Cutting an acyclic C₁₃H₁₅ radical into fragments: lower bounds in the Hubbard model

The molecule is C₁₃H₁₅, with the SMILES [CH2]C(=C)C(C=CC(=C)C=C)=CC=C. Its 13 carbons, numbered in that order, have one π orbital each, and the 12 bonds are 1–2–3, 4–5–6–7–8, 9–10, 11–12–13, 2–4, 4–11 and 7–9. The Hamiltonian is H = −t Σ hᵢⱼ + U Σ nᵢ↑nᵢ↓, where hᵢⱼ = Σσ (c†ᵢσ cⱼσ + h.c.) hops along a bond. Here t = 1 and U = 4, so energies are in units of t.

We bound E₀, the lowest energy of this finite lattice model with 13 π electrons, using interacting pieces of at most six atoms.

Bounds are rounded outwards (lower ones down, upper ones up, after a tiny safety margin that can shift even round values). Gaps and percentages come from the printed numbers.

From above, the best determinant found gives −5.570 and a matrix-product state of bond dimension 200 gives E₀ ≤ −6.871, with a hopping energy of −11.6. For a lower bound, put xᵢ = nᵢ − 1 and qᵢ = xᵢ²/2. Since Σxᵢ = 0, the on-site terms equal 4Σqᵢ. If H is cut into pieces, E₀ is at least the sum of their lowest eigenvalues, each taken over all electron numbers N and spins S (Anderson's bound).

Start with the bonds. Each term is shared equally among those of the 12 pieces that contain it. Like pieces share a row.

piece | how many | N, S | energy ≥
−h₁₂ + 4q₁ + (4/3)q₂ | 3 | 2, 0 | −1.0704
−h₂₄ + (4/3)(q₂ + q₄) | 1 | 2, 0 | −1.4416
−h₄₅ + (4/3)q₄ + 2q₅ | 4 | 2, 0 | −1.3334
−h₅₆ + 2(q₅ + q₆) | 2 | 2, 0 | −1.2361
−h₉,₁₀ + 2q₉ + 4q₁₀ | 2 | 2, 0 | −1.0001

So E₀ ≥ −3×1.0704 − 1.4416 − 4×1.3334 − 2×1.2361 − 2×1.0001 = −14.4588. The pieces' ground states disagree: ⟨q₂⟩ is 0.111 in {1, 2} but 0.171 in {2, 4} (the symmetry-averaged trial state has 0.119). Moving a little of a term to the piece where it contributes the higher energy raises the sum.

The next table tunes the shares, then adds a free-electron piece that spans the whole graph (its minimum is −Σ|one-electron levels|), and then lets overlapping pieces trade terms Sᵢ·Sⱼ, xᵢxⱼ and longer hops that cancel in the sum. A piece that lies inside a larger one is dropped.

pieces | how many | atoms in each | equal | tuned | free piece | trades | gap/hopping energy | seconds
bonds | 12 | 2 | −14.459 | −14.295 | −11.581 | −11.581 | 41% | 1.6
stars (an atom and its neighbours) | 8 | 3–4 | −8.743 | −7.611 | −7.611 | −7.557 | 5.9% | 3.4
connected triples | 14 | 3 | −9.730 | −8.689 | −8.667 | −8.583 | 15% | 3.6
connected sets of four | 17 | 4 | −9.693 | −7.457 | −7.457 | −7.330 | 4.0% | 7.0
bonds with all their neighbours | 7 | 4–6 | −8.656 | −7.289 | −7.289 | −7.203 | 2.9% | 10

For the bonds with all their neighbours, the three steps remove 77%, 0% and 5% of the equal shares' gap.

Here is a whole certificate on the bonds with all their neighbours, with the shares from the column “tuned” rounded. A piece's slack is its mean in the trial state less its bound.

piece | copies | N, S | energy ≥ | slack
−(h₁₂ + h₂₃) − 0.75h₂₄ − 0.19h₄₅ − 0.23h₄,₁₁ + 4(q₁ + q₃) + 4.03q₂ + 1.68q₄ − 0.03q₅ + 0.05q₁₁ | 1 | 5, 1/2 or 7, 1/2 | −1.784 | 0.066
−0.25h₂₄ − 0.8h₄₅ − 0.41h₄,₁₁ − 0.53h₅₆ − 0.03q₂ + 2.66q₄ + 3.69q₅ + 0.59q₆ + 0.6q₁₁ | 1 | 5, 1/2 | −1.219 | 0.175
0.01(q₄ + q₁₁) | 1 | 2, 0 or 2, 1 | −0.001 | 0.003
−0.01(h₄₅ + h₆₇) − 0.03h₅₆ + 0.01q₄ + 0.11q₅ + 0.09q₆ | 1 | 4, 0 | −0.035 | 0.006
−0.36h₄,₁₁ − (h₁₁,₁₂ + h₁₂,₁₃) − 0.36q₄ + 3.34q₁₁ + 4(q₁₂ + q₁₃) | 1 | 4, 0 | −1.531 | 0.068
−0.44h₅₆ − 0.76h₆₇ − 0.63h₇₈ − 0.27h₇₉ + 0.23q₅ + 3.39q₆ + 2.42q₇ + 2.59q₈ − 0.04q₉ | 1 | 5, 1/2 | −1.269 | 0.093
−0.23h₆₇ − 0.37h₇₈ − 0.73h₇₉ − h₉,₁₀ − 0.07q₆ + 1.58q₇ + 1.41q₈ + 4.04q₉ + 4q₁₀ | 1 | 4, 0 or 6, 0 | −1.459 | 0.017

So E₀ ≥ −1.784 − 1.219 − 0.001 − 0.035 − 1.531 − 1.269 − 1.459 = −7.298. The slacks add up to 0.428, which is this certificate's gap up to rounding, and 41% of that lies in the piece on {2, 4, 5, 6, 11}. The best entry in the table of all the cuts gives −7.203 ≤ E₀ ≤ −6.871.